Choosing N-representability conditions beyond P, Q and G: 6 electrons in 6 orbitals of aminoacetonitrile with its C3–N4 bond stretched to 2.65 Å

Aminoacetonitrile (C₂H₄N₂, SMILES NCC#N, with its heavy atoms numbered from the left), with its C3–N4 bond stretched from 1.14 to 2.65 Å. Its heavy atoms lie in the xy plane. Bond lengths in Å: C2–C3 1.45. We keep 6 electrons in 6 atom-centred combinations of RHF/6-31G orbitals, and freeze the other 24. They are 1 = sp(C2→C3), 2 = sp(C3→C2), 3 = p(C3), 4 = p(N4), 5 = pz(N4), 6 = pz(C3).

H = Σ h_pq E_pq + ½ Σ (pq|rs)(E_pq E_rs − δ_qr E_ps), where E_pq = a_p†a_q + b_p†b_q, and a and b annihilate up and down electrons. Our bounds are for this finite model, defined by these rounded integrals, with h_pq = h_qp, (pq|rs) = (qp|rs) = (rs|pq) and all others zero. All energies are in millihartree.
h11 = −1786, h22 = −2092, h33 = −1866, h44 = −2164, h55 = −2191, h66 = −1877, h12 = −543, h13 = 1, h14 = 12, h23 = 19, h24 = −5, h34 = 25, h56 = 2
(11|11) = 810, (11|22) = 510, (11|33) = 371, (11|44) = 149, (11|55) = 139, (11|66) = 387, (22|22) = 820, (22|33) = 588, (22|44) = 188, (22|55) = 181, (22|66) = 608, (33|33) = 569, (33|44) = 199, (33|55) = 193, (33|66) = 526, (44|44) = 638, (44|55) = 590, (44|66) = 195, (55|55) = 674, (55|66) = 191, (66|66) = 602
(12|12) = 16, (13|13) = 2, (14|14) = 1, (16|16) = 2, (23|23) = 59, (26|26) = 61, (34|34) = 2, (36|36) = 29, (45|45) = 33
(11|12) = 25, (11|13) = −2, (11|14) = −2, (11|23) = −2, (11|24) = −1, (11|34) = −9, (11|56) = −3, (22|12) = 30, (22|13) = −3, (22|14) = −1, (22|23) = −3, (22|24) = 1, (22|34) = −18, (22|56) = −7, (33|12) = 6, (33|13) = −2, (33|14) = −1, (33|23) = −3, (33|24) = 1, (33|34) = −14, (33|56) = −4, (44|12) = −3, (44|13) = −1, (44|14) = −1, (44|24) = 2, (44|34) = −12, (44|56) = −2, (55|12) = −3, (55|13) = −1, (55|14) = −1, (55|24) = 2, (55|34) = −11, (55|56) = −3, (66|12) = 5, (66|13) = −2, (66|14) = −1, (66|23) = −1, (66|24) = 1, (66|34) = −14, (66|56) = −5
(12|23) = −1, (12|34) = 1, (13|23) = 3, (14|23) = 2, (16|26) = 1, (23|24) = −3, (25|26) = −2, (26|36) = −1, (34|56) = 1, (35|45) = −1, (36|46) = −1

How cheaply can we bound the energy E of the lowest singlet to within 0.15? The variational 2-RDM (two-electron reduced density matrix) lower bound, or bootstrap, is a semidefinite program. Its unknowns are the one- and two-body moments (expectation values), and it minimizes ⟨H⟩ under conditions that the true state meets. The moments that it finds, the minimizer, need not be those of any state. They can be taken real, and averaged over spin rotations and the changes of orbitals' signs that leave H unchanged. We start with the sum rules ⟨N⟩ = 6, ⟨E_pq N⟩ = 6⟨E_pq⟩ and ⟨S²⟩ = 0, and with ⟨O†O⟩ ≥ 0 for every O that removes two electrons (the P condition), adds two (Q) or moves one (G). At each step we try further conditions, going on to larger ones, up to a limit, if none gains much. We shortlist them by their results, and from that list keep the cheapest that meets the target, or else the cheapest that gains at least nine tenths as much as the best.

For orbital 1, say, α1 = a1†a1, β1 = b1†b1, α1′ = 1 − α1, n1 = E11, m1 = 2 − n1, S1 is its spin, and s1 projects on single occupation. A configuration lists the number of electrons in each orbital. The upper bound comes from a trial state, here the lowest singlet eigenvector, at −8365.377. Its main configurations, with their weights rounded down, are 111120 54.4%, 201120 20.6%, 021120 19.8%, 110220 1.3%, 110211 0.72%, 020220 0.67%. Numbers are computed in floating point unless they are called proved. Proved bounds are rounded outwards. Unproved energies and gains can be off by 1 in their last digit, as we round them so that they add up. Working uses the printed numbers, an expectation value given without working uses the unrounded moments, and a 0 may be a small number rounded.

Step 1. P, Q and G give −8368.196, which leaves a gap of 2.819. We show a few of the moments, rounded, in units of 10⁻⁵. We mostly pick ones that differ a lot from the trial state's, or that a test below depends on.
moment | meaning | trial state | minimizer
S1·S2 | spin correlation of sp(C2→C3) and sp(C3→C2) | −42794 | −43275
S1·S3 | spin correlation of sp(C2→C3) and p(C3) | −2545 | −3867
S1·S4 | spin correlation of sp(C2→C3) and p(N4) | 2377 | 3732
S2·S3 | spin correlation of sp(C3→C2) and p(C3) | 2394 | 3792
S2·S4 | spin correlation of sp(C3→C2) and p(N4) | −2558 | −3879
E43 | an electron from p(C3) to p(N4) | 34780 | 35500
E62² | a pair from sp(C3→C2) to pz(C3) | −1979 | −3429
Against the trial state, the minimizer changes the terms of H that move no electrons by −2.86. Among the others, it saves most on moving a pair from sp(C3→C2) to pz(C3) (−0.88), then an electron from p(C3) to p(N4) (−0.83), then an electron from pz(N4) to pz(C3) (−0.45).

To find the numbered tests, we scan thousands of simple inequalities at the minimizer, and pick a few that it breaks, favouring short ones with a large estimated gain.

(1) X = α1 + α2 + α4 − 1 takes integer values, so X(X − 1) ≥ 0.
⟨½X(X − 1)⟩ = ⟨1 − α1 − α2 − α4 + α1α2 + α1α4 + α2α4⟩ = 100000 − 50224 − 49745 − 51789 + 20 + 27089 + 24596 = −53, which is impossible. The trial state gives 23.6. Mixing in 53/76.6 ≈ 69% of the trial state would repair it, so alone it can close at most that much of the gap.

Erdahl's T1 condition is ⟨O†O + OO†⟩ ≥ 0 for any sum O of products of three annihilators. The three-body terms cancel.
(2) This tests the spins and occupations of sp(C2→C3), sp(C3→C2) and p(N4) with the T1 operators u = a1a2b4 and v = a1b2a4, writing (u,v) for ⟨u†v + vu†⟩.
(u,u) = ⟨α1α2β4 + α1′α2′β4′⟩ = ⟨1 − α1 − α2 − β4 + α1α2 + α1β4 + α2β4⟩ = 100000 − 50224 − 49745 − 51789 + 20 + 24601 + 27182 = 45
(v,v) = ⟨α1β2α4 + α1′β2′α4′⟩ = ⟨1 − α1 − β2 − α4 + α1β2 + α1α4 + β2α4⟩ = 100000 − 50224 − 49745 − 51789 + 28870 + 27089 + 27182 = 31383
(u,v) = ⟨−a2†b4†b2a4⟩ = −2586
For O = 12u + v, (O,O) = 144(45) + 31383 + 24(−2586) = −24201, which is impossible. The trial state gives 10124.

T2 is like T1, but for products of a creator followed by two annihilators. Braces limit O to some orbitals. Three sets in braces give the orbitals for each of O's three factors. Doublet or quartet limits O to that spin. We can ask that a few orbitals have a positive reduced density matrix, with only the electron numbers and spins that the other orbitals can complete. Its higher moments are new unknowns, shared with any other condition on those orbitals.
A condition's cost is its number of Lagrange multipliers: one for an equation or inequality, and r(r + 1)/2 for each spin block with r rows, which makes 2034 for P, Q and G. Its least eigenvalue is that of its matrix at the current minimizer, in the moments' units, with a row for each distinct product of operators. Its gain is the rise in the bound when we add it and solve again. A density matrix has a row for each allowed state. Higher moments are chosen to make the least eigenvalue as large as possible, even where kept conditions share them.
To search for good orbitals for a type of condition, we estimate the gains of many choices, solve with up to three of the most promising, and list the best. Other candidates may just take the orbitals of a numbered test. In all we solve with 17 conditions, and list 8.
condition | cost | least eigenvalue | gain
(1) alone | 1 | – | 0.037
T1 on {1,2,4} | 37 | −259 | 0.407
density matrix of {1,2,3} | 105 | −32 | 2.052
T2 on {1,2}†{1,2}{3,4} | 172 | −475 | 1.624
T1 on {1,2}{1,2}{2,3,4,5,6} | 181 | −281 | 1.320
T1 on {1,2,3,6} | 220 | −238 | 1.556
density matrices of all pairs | 225 | −4.3 | 0.018
quartet T2 on {1,2,3,6} | 300 | −131 | 1.154
We keep the density matrix of {1,2,3}, and the gap falls to 0.767.

Step 2.
moment | meaning | trial state | minimizer
m5 | holes in pz(N4) | 1689 | 3339
s1 | sp(C2→C3) singly occupied | 57285 | 57361
S5·S6 | spin correlation of pz(N4) and pz(C3) | −1249 | −2390
E65 | an electron from pz(N4) to pz(C3) | 11266 | 13750
E61E62 | electrons from sp(C2→C3) to pz(C3) and from sp(C3→C2) to pz(C3) | −2300 | −2844

(3) This tests the amplitude for moving two electrons from sp(C2→C3) and sp(C3→C2) to pz(C3) with the T1 operators u = a1b1a2, v = a1a2b2 and w = a1a6b6.
(u,u) = ⟨α1β1α2 + α1′β1′α2′⟩ = ⟨1 − α1 − β1 − α2 + α1β1 + α1α2 + β1α2⟩ = 27
(v,v) = ⟨α1α2β2 + α1′α2′β2′⟩ = ⟨1 − α1 − α2 − β2 + α1α2 + α1β2 + α2β2⟩ = 37
(w,w) = ⟨α1α6β6 + α1′α6′β6′⟩ = ⟨1 − α1 − α6 − β6 + α1α6 + α1β6 + α6β6⟩ = 48134
(u,v) = ⟨b2†b1 − b2†b1α1 − b2†b1α2⟩ = −26
(u,w) = ⟨−a6†b6†b1a2⟩ = 1422
(v,w) = ⟨a6†b6†b2a2⟩ = −1226
For O = 20u − 8v − w, (O,O) = 400(27) + 64(37) + 48134 − 320(−26) − 40(1422) + 16(−1226) = −6874, which is impossible. The trial state gives 17762. So alone it can close at most 6874/24636 ≈ 28% of the gap.

We solve with 14 conditions, and list 7.
condition | cost | least eigenvalue | gain
(3) alone | 1 | – | 0.013
quartet T2 on {1,2,3,4}†{2,4}{3,4} | 78 | −105 | 0.021
T1 on {1,2}{1,4}{1,2,3} | 101 | −153 | 0.080
density matrix of {1,2,6} | 105 | −4.3 | 0.205
quartet T1 | 210 | −96 | 0.015
density matrices of all pairs | 225 | −10 | 0.006
T2 on {1,2}†{2,3}{1,2,4} | 308 | −113 | 0.171
We keep the density matrix of {1,2,6}, and the gap falls to 0.562.

Step 3. The unit is now 10⁻⁴.
moment | meaning | trial state | minimizer
m5 | holes in pz(N4) | 169 | 297
m5n6 | holes in pz(N4) times electrons in pz(C3) | 168 | 300
S5·S6 | spin correlation of pz(N4) and pz(C3) | −125 | −214
E65 | an electron from pz(N4) to pz(C3) | 1127 | 1330
E21n6 | an electron from sp(C2→C3) to sp(C3→C2), times electrons in pz(C3) | 166 | 268

(4) This tests the amplitude for moving an electron from sp(C2→C3) to sp(C3→C2) with the T1 operators u = b2a5a6, v = b1a5a6 and w = a2a5b6.
(u,u) = ⟨β2α5α6 + β2′α5′α6′⟩ = ⟨α5′ − β2α5′ + β2α6 − α5′α6⟩ = 149 − 62 + 62 − 147 = 2
(v,v) = ⟨β1α5α6 + β1′α5′α6′⟩ = ⟨α5′ − β1α5′ + β1α6 − α5′α6⟩ = 149 − 83 + 84 − 147 = 3
(w,w) = ⟨α2α5β6 + α2′α5′β6′⟩ = ⟨α5′ − α2α5′ + α2β6 − α5′β6⟩ = 149 − 81 + 62 − 4 = 126
(u,v) = ⟨−b2†b1α5′ + b2†b1α6⟩ = −55 + 67 = 12
(u,w) = ⟨−a2†b6†b2a6⟩ = 18
(v,w) = ⟨−a2†b6†b1a6⟩ = 0
For O = 6u − 5v − w, (O,O) = 36(2) + 25(3) + 126 − 60(12) − 12(18) + 10(0) = −663, which is impossible. The trial state gives 107.

We solve with 17 conditions, and list 8.
condition | cost | least eigenvalue | gain
(4) alone | 1 | – | 0.008
(4) with any coefficients | 6 | −9.8 | 0.009
quartet T2 on {2,3,4} | 45 | −6.5 | 0.008
density matrix of {3,4,5} | 105 | −0.37 | 0.077
quartet T2 on {1,2,3}†{1,3,4}{2,3,4} | 171 | −16 | 0.140
T1 on {1,2,3,6} | 220 | −2.5 | 0.132
T2 on {1,2}†{1,3}{2,3,4} | 308 | −9.4 | 0.109
T2 on {1,2}†{2,3}{1,2,4} | 308 | −9.6 | 0.087
We keep quartet T2 on {1,2,3}†{1,3,4}{2,3,4}, and the gap falls to 0.422.

Step 4.
moment | meaning | trial state | minimizer
m5 | holes in pz(N4) | 169 | 255
n6 | electrons in pz(C3) | 177 | 254
S5·S6 | spin correlation of pz(N4) and pz(C3) | −125 | −178
E43 | an electron from p(C3) to p(N4) | 3478 | 3529
E65 | an electron from pz(N4) to pz(C3) | 1127 | 1279
Against the trial state, the minimizer changes the terms of H that move no electrons by +0.22. Among the others, it saves most on moving an electron from pz(N4) to pz(C3) (−0.42), then an electron from p(C3) to p(N4) (−0.40).

T2′ extends T2 by letting each of its two squares add its own single annihilators, on any of the same orbitals, to O.
We solve with 22 conditions, and list 9.
condition | cost | least eigenvalue | gain
quartet T2 on {2,3,4} | 45 | −0.73 | 0.000
quartet T1 on {1,2,3,5,6} | 55 | −1.1 | 0.000
density matrix of {3,4,5} | 105 | −0.34 | 0.079
T1 on {1,2,5,6} | 220 | −5.9 | 0.007
T1 on {1,2,3,6} | 220 | −1.1 | 0.048
T2 on {3,4,5,6}†{3,4}{3,4,6} | 606 | −16 | 0.015
density matrix of {1,2,3,6} | 860 | −0.11 | 0.127
T1 on {1,2,3,4,6} | 875 | −3.3 | 0.090
T2′ on {3,4,5,6}†{3,4}{3,4,5} | 898 | −13 | 0.040
We keep the density matrix of {1,2,3,6}, and the gap falls to 0.295.

Step 5.
moment | meaning | trial state | minimizer
m5 | holes in pz(N4) | 169 | 212
n6 | electrons in pz(C3) | 177 | 214
S5·S6 | spin correlation of pz(N4) and pz(C3) | −125 | −150
E43 | an electron from p(C3) to p(N4) | 3478 | 3509
E65 | an electron from pz(N4) to pz(C3) | 1127 | 1213

We solve with 29 conditions, and list 12. From a long list like this one we also drop some at random, but never the best of all.
condition | cost | least eigenvalue | gain
T1 on {1,3}{2,3}{2,3,4} | 101 | −3.1 | 0.004
density matrix of {1,2,4} | 105 | −0.23 | 0.017
quartet T1 | 210 | −1.8 | 0.002
quartet T2 on {3,4,5,6} | 300 | −4.4 | 0.006
density matrix of {3,4,5,6} | 860 | −0.79 | 0.090
T1 on {1,2,3,4,6} | 875 | −3.4 | 0.016
quartet T2 on {2,3,4,5,6} | 1275 | −4.9 | 0.013
T2′ on {3,4,5,6}†{3,5}{3,4,5,6} | 1806 | −26 | 0.062
quartet T2 on {1,2,3,5,6}†{1,3,4,5,6}{2,3,4,5,6} | 2850 | −4.2 | 0.020
T2′ on {3,4,5,6} | 2928 | −35 | 0.070
T2 on {2,3,4,5,6}†{3,4,5}{3,4,5,6} | 3315 | −26 | 0.035
all of T2 | 27531 | −34 | 0.288
We keep all of T2, and the gap falls to 0.007.

These five additions cost 28772, and meet the target. Leaving out each addition in turn would lose 0.000, 0.000, 0.000, 0.001 and 0.288. So the density matrix of {1,2,3,6}, the costliest that the target can spare, could now be dropped, which would save 860 and leave a gap of 0.008. For comparison, P, Q and G would leave 0.605 with all of T1 at a cost of 2695, or 0.008 with all of T2′ at a cost of 30201.

For the conditions that we kept, the Lagrange multipliers write H as a constant plus terms with nonnegative expectation values (a sum-of-squares certificate, too long to print). Rounding them and the trial state, checking in exact arithmetic and rounding the result outwards proves −8365.385 ≤ E ≤ −8365.377.
Evaluating the certificate in the trial state shows where the remaining gap is, rounded so as to add up: 0.001 in Q, 0.002 in G and 0.004 in all of T2. The other conditions have under 0.001 each.